Boundary terms in a cluster bound for the Hubbard model on the zigzag ladder at n = 7/6

Spin-½ electrons move on an infinite one-dimensional lattice. The bonds are of two types:
  α (first neighbours): j–(j+1)
  β (second neighbours): j–(j+2)
Each site has four bonds.

  H = −Σ_bonds t T_ij + Σ_sites U d_i,

with T_ij = Σ_σ (c†_iσ c_jσ + h.c.), n_i = n_i↑ + n_i↓ and d_i = n_i↑ n_i↓. Here t = 1 and U = 8. There are n = 7/6 electrons per site, and e is the ground-state energy per site.

Take 4 consecutive sites, numbered 1 to 4. Which equalities between the means of equivalent operators raise its lower bound on e most, starting from equal weights?

Bounds are rounded outwards (lower ones down, upper ones up). Gaps and percentages come from the printed numbers.

Averaging a ground state over the lattice's symmetries keeps its energy and gives equivalent terms equal means. So if a cluster operator h has the same total coefficient, for each type of term, as one cell of H − μ Σ n_i, then e − (7/6)μ = ⟨h⟩, which is at least the lowest level λ of h over all sectors of particle number and Sᶻ. Each bound has its own best μ, and a cluster's means refer to a mixture of the lowest states of h with the right density. The cluster has the bonds α 12 23 34, β 13 24. Equal weights give
  h = −(1/3)(T_12 + T_23 + T_34) − 0.5(T_13 + T_24) + 2(d_1 + d_2 + d_3 + d_4) − μ[0.25(n_1 + n_2 + n_3 + n_4)],
and e ≥ 0.2006 at μ ≈ 6.75. The largest sector has 36 states. Some of the means that should agree are (uncertified)
  d_1 0.234, d_2 0.192;
  T_12 0.465, T_23 0.304;
  n_1 1.192, n_2 1.141.

Upper bounds come from trial states. Uncorrelated sites, filled at random so as to minimize just the on-site terms, have energy 4/3. A Hartree–Fock state (local spins up to 0.41, a net spin of 0.34 per site) gives e ≤ 0.7332. Matrix-product states of bond dimension 16, 40 and 100 give e ≤ 0.5646, 0.5369 and 0.5305. A gap is the distance from a lower bound to 0.5305, relative to the energy 4/3 − 0.5305 ≈ 0.8028 gained over the uncorrelated sites.

If operators F and G are equivalent in the lattice, a multiple of F − G may be added to h, and the best one forces ⟨F⟩ = ⟨G⟩. Below, operators are averaged over the permutations generated by (1 4)(2 3). We write S_i for the spin at i, P_ij = c†_i↑ c†_i↓ c_j↓ c_j↑ + h.c., X_ij = Σ_σ (c†_iσ c_jσ + h.c.) n_i,−σ, Y_ij = Σ_σ (c†_iσ c_jσ + h.c.)(n_i,−σ − n_j,−σ)² and S_ij = ½ c†_i σ c_j + h.c. (σ being the Pauli matrices). For the five types of operator whose means disagree most, among simple ones on up to three orbitals, imposing just the most violated relation gives
  n_2 T_34 − n_1 T_23, with mean 0.189: e ≥ 0.2073;
  Y_12 − Y_23, with mean 0.165: e ≥ 0.2126;
  T_12 − T_23, with mean 0.161: e ≥ 0.2082;
  n_1 S_2·S_3 − n_2 S_3·S_4, with mean 0.145: e ≥ 0.2100;
  S_2·S_3 − S_1·S_2, with mean 0.132: e ≥ 0.2101.
Each step below makes such trials and keeps the best, reoptimizing all coefficients.
step | F | G | ⟨F⟩, ⟨G⟩ before | both after | lower bound | its rise as a share of the starting gap
1 | Y_12 | Y_23 | 0.214, 0.049 | 0.146 | 0.2126 | 3.6%
2 | X_12 | X_21 | 0.362, 0.299 | 0.321 | 0.2234 | 3.3%
3 | n_1 T_23 | n_2 T_34 | 0.389, 0.332 | 0.330 | 0.2248 | 0.4%
4 | S_2·S_34 | S_1·S_23 | −0.033, −0.076 | −0.063 | 0.2283 | 1.1%
5 | n_1 n_2 | n_2 n_3 | 1.331, 1.281 | 1.330 | 0.2310 | 0.8%
6 | n_1 d_3 | n_2 d_4 | 0.189, 0.176 | 0.183 | 0.2318 | 0.2%
7 | P_23 | P_12 | 0.006, 0.002 | 0.004 | 0.2328 | 0.3%
8 | d_1 T_23 | d_2 T_34 | −0.007, −0.012 | −0.009 | 0.2332 | 0.1%
9 | X_23 | X_21 | 0.319, 0.314 | 0.316 | 0.2335 | 0.1%
10 | n_1 S_2·S_3 | n_2 S_3·S_4 | 0.041, 0.031 | 0.035 | 0.2337 | 0.1%
11 | X_13 | X_24 | 0.687, 0.682 | 0.685 | 0.2339 | 0.1%

At step 2 the largest mismatch, 0.070 between X_13 and X_24, would have gained 0.0032, against 0.0108 for the one kept. Steps 1, 2, 3, 4, 5, 6, 7, 8, 9, 10 and 11 bring in operators that h did not contain. Rounded to three decimals, the final certificate, at μ = 7.374, adds to h
  0.178(Y_12 − Y_23) + 0.102(X_12 − X_21) − 0.081(n_1 T_23 − n_2 T_34) + 0.231(S_2·S_34 − S_1·S_23) + 0.089(n_1 n_2 − n_2 n_3) + 0.015(n_1 d_3 − n_2 d_4) + 0.467(P_23 − P_12) + 0.147(d_1 T_23 − d_2 T_34) + 0.231(X_23 − X_21) + 0.062(n_1 S_2·S_3 − n_2 S_3·S_4) + 0.059(X_13 − X_24).
With 0, 1, 2, … electrons the lowest levels are about 0.00, −2.86, −5.44, −7.08, −8.369, −8.369, −8.369, −7.80, −6.75. The proved minimum gives e ≥ −8.3695 + 7.374 × 7/6 = 0.2335. A separate certificate, not shown, has less rounded coefficients, and its own minimum over all particle numbers gives 0.2339.

Optimizing the weights of H's terms imposes 3 relations and gives 0.2103. Whole families, with R_kij = c†_k↑ c†_k↓ (c_i↓ c_j↑ + c_j↓ c_i↑) + h.c., add to that:
family | more relations | lower bound | share of that gap closed
+ X_ij | 3 | 0.2301 | 6.2%
+ Y_ij | 1 | 0.2183 | 2.5%
+ n_k S_i·S_j | 1 | 0.2153 | 1.6%
+ S_i·S_j | 1 | 0.2152 | 1.5%
+ d_i d_j | 1 | 0.2146 | 1.3%
+ n_i d_j | 3 | 0.2139 | 1.1%
+ d_k S_i·S_j | 1 | 0.2139 | 1.1%
+ P_ij | 1 | 0.2135 | 1.0%
+ d_k T_ij | 1 | 0.2129 | 0.8%
+ S_k·S_ij | 1 | 0.2116 | 0.4%
+ n_i n_j | 1 | 0.2114 | 0.3%
+ n_k T_ij | 1 | 0.2111 | 0.2%
+ R_kij | 1 | 0.2105 | 0.1%
+ the families on up to two orbitals together | 11 | 0.2331 | 7.1%
+ the families on up to three orbitals together | 17 | 0.2340 | 7.4%
The first eight families' largest mismatches at the optimized weights are X_23 0.378 against X_21 0.306; Y_12 0.163 against Y_23 0.099; n_1 S_2·S_3 0.088 against n_2 S_3·S_4 0.001; S_2·S_3 0.053 against S_1·S_2 −0.022; d_1 d_2 0.019 against d_2 d_3 0.008; n_1 d_2 0.219 against n_2 d_3 0.207; d_1 S_2·S_3 0.035 against d_2 S_3·S_4 0.023; P_12 0.006 against P_23 −0.002.
The last row took 0.1 s from a warm start, and the eleven chosen relations reach 99.7% of its gain over their starting point.

The gap 0.2965 of the best bound splits among the terms of H by the difference of their uncertified means:
term | coefficient per site | mean in the bound | in the best trial state | part of the gap
d_i | 8 | 0.21259 | 0.19603 | −0.132
T_ij on α bonds | −1 | 0.38439 | 0.39763 | −0.013
T_ij on β bonds | −1 | 1.08230 | 0.64015 | 0.442

Result: 0.2340 ≤ e ≤ 0.5305, a gap of 37%. The lower bound comes from adding the families on up to three orbitals together, by a separate certificate that is not shown. The best mean-field energy found, 0.7332, is too high by 0.2027 to 0.4992.